Barta's bound for the Heisenberg model on an 8-site fragment of the honeycomb lattice

For 8 spins 1/2, H = Σ Sᵢ·Sⱼ over 8 bonds: 1–2, 1–4, 3–4, 3–5, 4–6, 5–7, 6–8, 7–8. Bound the lowest energy E with total Sᶻ = 0, and the step from E to the lowest energy with Sᶻ = 1.

Bounds are rounded outwards (lower ones down, upper ones up) unless marked “about”. Errors and the step's range come from the printed bounds.

Rotating the sublattice {1,3,6,7} by π about z (Marshall) makes every exchange element −1/2, so E ≥ min Hψ/ψ for any ψ > 0 on the 70 configurations with 4 spins down. By Lieb–Mattis the ground state has spin (4 − 4)/2 = 0, so E is its energy. If a counts antiparallel bonds, ψ = 1 has Hψ/ψ = 2 − a. As a is at most 8 and averages 8×2×4×4/(8×7) = 32/7, −6 ≤ E ≤ −2.571.

Take ψ = tᵃ with t = 1.42. Exchanging an antiparallel bond's spins adds −½t^(the change in a) to the diagonal energy. The worst configuration at each a:
a | configurations | down spins of the worst | Hψ/ψ
8 | 2 | {1,3,6,7} | −2 − ½(t⁻¹ + 4t⁻² + 3t⁻³) ≥ −3.868
7 | 2 | {2,3,6,7} | −1.5 − ½(t + 2t⁻¹ + 4t⁻²) ≥ −3.907
6 | 12 | {2,4,5,6} | −1 − ½(t² + 1 + 3t⁻¹ + t⁻²) ≥ −3.813
5 | 24 | {1,3,4,7} | −0.5 − ½(t³ + t + 2 + t⁻²) ≥ −3.890
4 | 12 | {2,3,4,6} | −½(2t² + t + t⁻¹) ≥ −3.079
3 | 14 | {3,4,5,6} | 0.5 − ½(t³ + 2t²) ≥ −2.949
2 | 4 | {1,2,3,4} | 1 − ½(t³ + t²) ≥ −1.440
So E ≥ −3.907. Raising t worsens the row a = 5, and lowering it a = 7. Numerically, those values of a hold 22% and 15% of the true state's weight.

For comparison, H is the sum of the stars of 2 bonds around {1,3,6,7}, with the minima −(2 + 2)/4, so E ≥ −4×1 = −4.

The eigenvector certifies −3.66199 ≤ E ≤ −3.66198. Barta's and Rayleigh's bounds, each optimized, with parameters counted after symmetry and errors relative to that upper end:
  tᵃ (1 parameter): −3.902 (6.6%) and −3.546 (3.2%)
  a factor per bond (5 parameters): −3.787 (3.4%) and −3.628 (0.93%)
  + pairs at distance 2 (11 parameters): −3.716 (1.5%) and −3.6595 (0.068%)
  + all pairs (12 parameters): −3.693 (0.85%) and −3.6606 (0.038%)
Rayleigh's best t is about 1.629, and at its unrounded value Barta's bound is about −4.7.

With 3 spins down, such functions give [−3.16, −3.0878]. So by them alone the singlet–triplet gap lies between −3.16 + 3.6606 = 0.5006 and −3.0878 + 3.693 = 0.6052. That sector's eigenvector certifies [−3.09134, −3.09133], and the two eigenvectors narrow the difference to [0.57064, 0.57066].